Partition function of an Ising spin glass on a bipyramid over a 7-gon

Spins σ = ±1 on sites a to i have H = −ΣJσσ′ over 21 bonds.
J = 1: bc, bi, cd, de
J = −1: ab, af, ag, ah, ci, di, ef
J = 2: ac, ae, ei, gh, gi, hi
J = −2: ad, bh, fg, fi
Bound ln Z at kT = 4.

Bounds are rounded outwards (lower ones down, upper ones up), and the gaps between them come from the printed numbers.

As a trial state, keep only the tree ac, ad, ae, bh, ei, fi, gh, gi. Correlations multiply along it, with t₁ = tanh(1/4) = 0.2449 and t₂ = tanh(1/2) = 0.4621, so the other bonds' J⟨σσ⟩ are: ab via eigh, t₂⁵; af via ei, t₂³; ag via ei, −t₂³; ah via eig, −t₂⁴; bc via hgiea, −t₂⁶; bi via hg, −t₂³; cd via a, −t₂²; ci via ae, −t₂³; de via a, −t₂²; di via ae, t₂³; ef via i, t₂²; fg via i, 2t₂²; hi via g, 2t₂². Gibbs–Bogoliubov adds (3t₂² − t₂³ − t₂⁴ + t₂⁵ − t₂⁶)/T to 9 ln 2 + 8 ln cosh(1/2), so ln Z ≥ 7.326. Retuning the tree's correlations gives 7.527, with fi moving most, to −0.80.

If a random tree contains each bond with probability ρ, then H is the mean of tree models with couplings J/ρ, and convexity bounds ln Z from above. With the three trees
ab, ad, ae, bc, ef, fi, gi, hi
ac, af, ah, bh, cd, di, ei, gi
ad, ag, bh, bi, ci, de, fg, gh
equally likely, ln Z ≤ 9 ln 2 + (17/3) ln cosh(3/4) + (7/3) ln cosh(3/2) ≤ 9.698. Weighting all spanning trees by Π|J| makes ρ = |J| times the effective resistance: it runs from about 0.26 on ah to about 0.54 on bh. The unrounded values give 9.558.

Any n sites can hold Σρ ≤ n − 1, and within that limit the best ρ evens out |J|/ρ. The densest part is the whole graph, with Σ|J| = 31 for eight tree bonds. So ln Z ≤ 9 ln 2 + 8 ln cosh(31/32) ≤ 9.520, whatever the signs.

Splitting Z by the relative signs of some spins merges them into one, which feels the sum of their fields. Each line bounds one branch's ln Z with its own best ρ, after any constant ΣJσσ′/T among the merged spins.
a = i: field c − 3d + 4e − 3f + g + h; 8 ln 2 + 3 ln cosh(1) + 2 ln cosh(3/4) + 2 ln cosh(5/8) ≤ 7.731
a = −i: field −2b + 3c − d + f − 3g − 3h; 8 ln 2 + 4 ln cosh(1) + ln cosh(3/4) + 2 ln cosh(1/2) ≤ 7.779
a = i = b: field 2c − 3d + 4e − 3f + g − h; 7 ln 2 + 3 ln cosh(1) + 3 ln cosh(3/4) ≤ 6.9282
a = i = −b: field −3d + 4e − 3f + g + 3h; 7 ln 2 + 5 ln cosh(1) + ln cosh(1/4) ≤ 7.0519
a = −i = b: field 4c − d + f − 3g − 5h; −1/2 + 7 ln 2 + 2 ln cosh(5/4) + ln cosh(1) + ln cosh(3/4) + 2 ln cosh(1/2) ≤ 6.5558
a = −i = −b: field 2c − d + f − 3g − h; 1/2 + 7 ln 2 + 3 ln cosh(3/4) + 3 ln cosh(1/2) ≤ 6.4872
a = i = b = d: field 3c + 5e − 3f + g − h; −3/4 + 6 ln 2 + ln cosh(5/4) + ln cosh(1) + 3 ln cosh(3/4) ≤ 5.2533
a = i = b = −d: field c + 3e − 3f + g − h; 3/4 + 6 ln 2 + 2 ln cosh(7/8) + 2 ln cosh(3/4) + ln cosh(1/4) ≤ 6.1405
a = i = −b = d: field c + 5e − 3f + g + 3h; −3/4 + 6 ln 2 + ln cosh(5/4) + 3 ln cosh(1) + ln cosh(1/4) ≤ 5.3769
a = i = −b = −d: field −c + 3e − 3f + g + 3h; 3/4 + 6 ln 2 + 4 ln cosh(15/16) + ln cosh(1/4) ≤ 6.4880
a = −i = b = d: field 5c + e + f − 3g − 5h; −3/4 + 6 ln 2 + 3 ln cosh(5/4) + ln cosh(3/4) + ln cosh(1/2) ≤ 5.6945
a = −i = b = −d: field 3c − e + f − 3g − 5h; −1/4 + 6 ln 2 + 2 ln cosh(5/4) + 2 ln cosh(3/4) + ln cosh(1/2) ≤ 5.8171
a = −i = −b = d: field 3c + e + f − 3g − h; 1/4 + 6 ln 2 + 4 ln cosh(3/4) + ln cosh(1/2) ≤ 5.5621
a = −i = −b = −d: field c − e + f − 3g − h; 3/4 + 6 ln 2 + 3 ln cosh(3/4) + ln cosh(1/2) + ln cosh(1/4) ≤ 5.8348
The table sums Z over these branches and those of further splits, giving each its own retuned tree for the lower bound. The spins are picked greedily for the upper bound, in an untimed search. Gaps are relative to ln Z − 9 ln 2, which by enumeration is 1.534.
spins merged | ln Z ≥ | ln Z ≤ | gap | time
ai | 7.687 | 8.449 | 50% | 0.07 s
aib | 7.721 | 8.171 | 29% | 0.1 s
aibd | 7.731 | 7.925 | 13% | 0.2 s
aibdg | 7.760 | 7.808 | 3.1% | 0.3 s
aibdge | 7.771 | 7.772 | 0.065% | 0.04 s

Of 14 rings of 3 bonds, abc, abh, acd, ade, afg, bci, bhi and dei are frustrated; of 35 rings of 4 bonds, 20 are frustrated. Enumeration gives the levels −19 (×2), −17 (×4), −15 (×10), −13 (×16), … and ln Z = 7.772. Bethe's choice ρ = 1 gives 7.780, which the bounds already show to be too high. At other temperatures, without branching, ln Z is bounded as follows.
T | tree ≥ | exact | reweighted ≤
16 | 6.30 | 6.34 | 6.48
8 | 6.52 | 6.64 | 7.15
2 | 11.06 | 11.32 | 16.36
1 | 19.93 | 20.02 | 31.70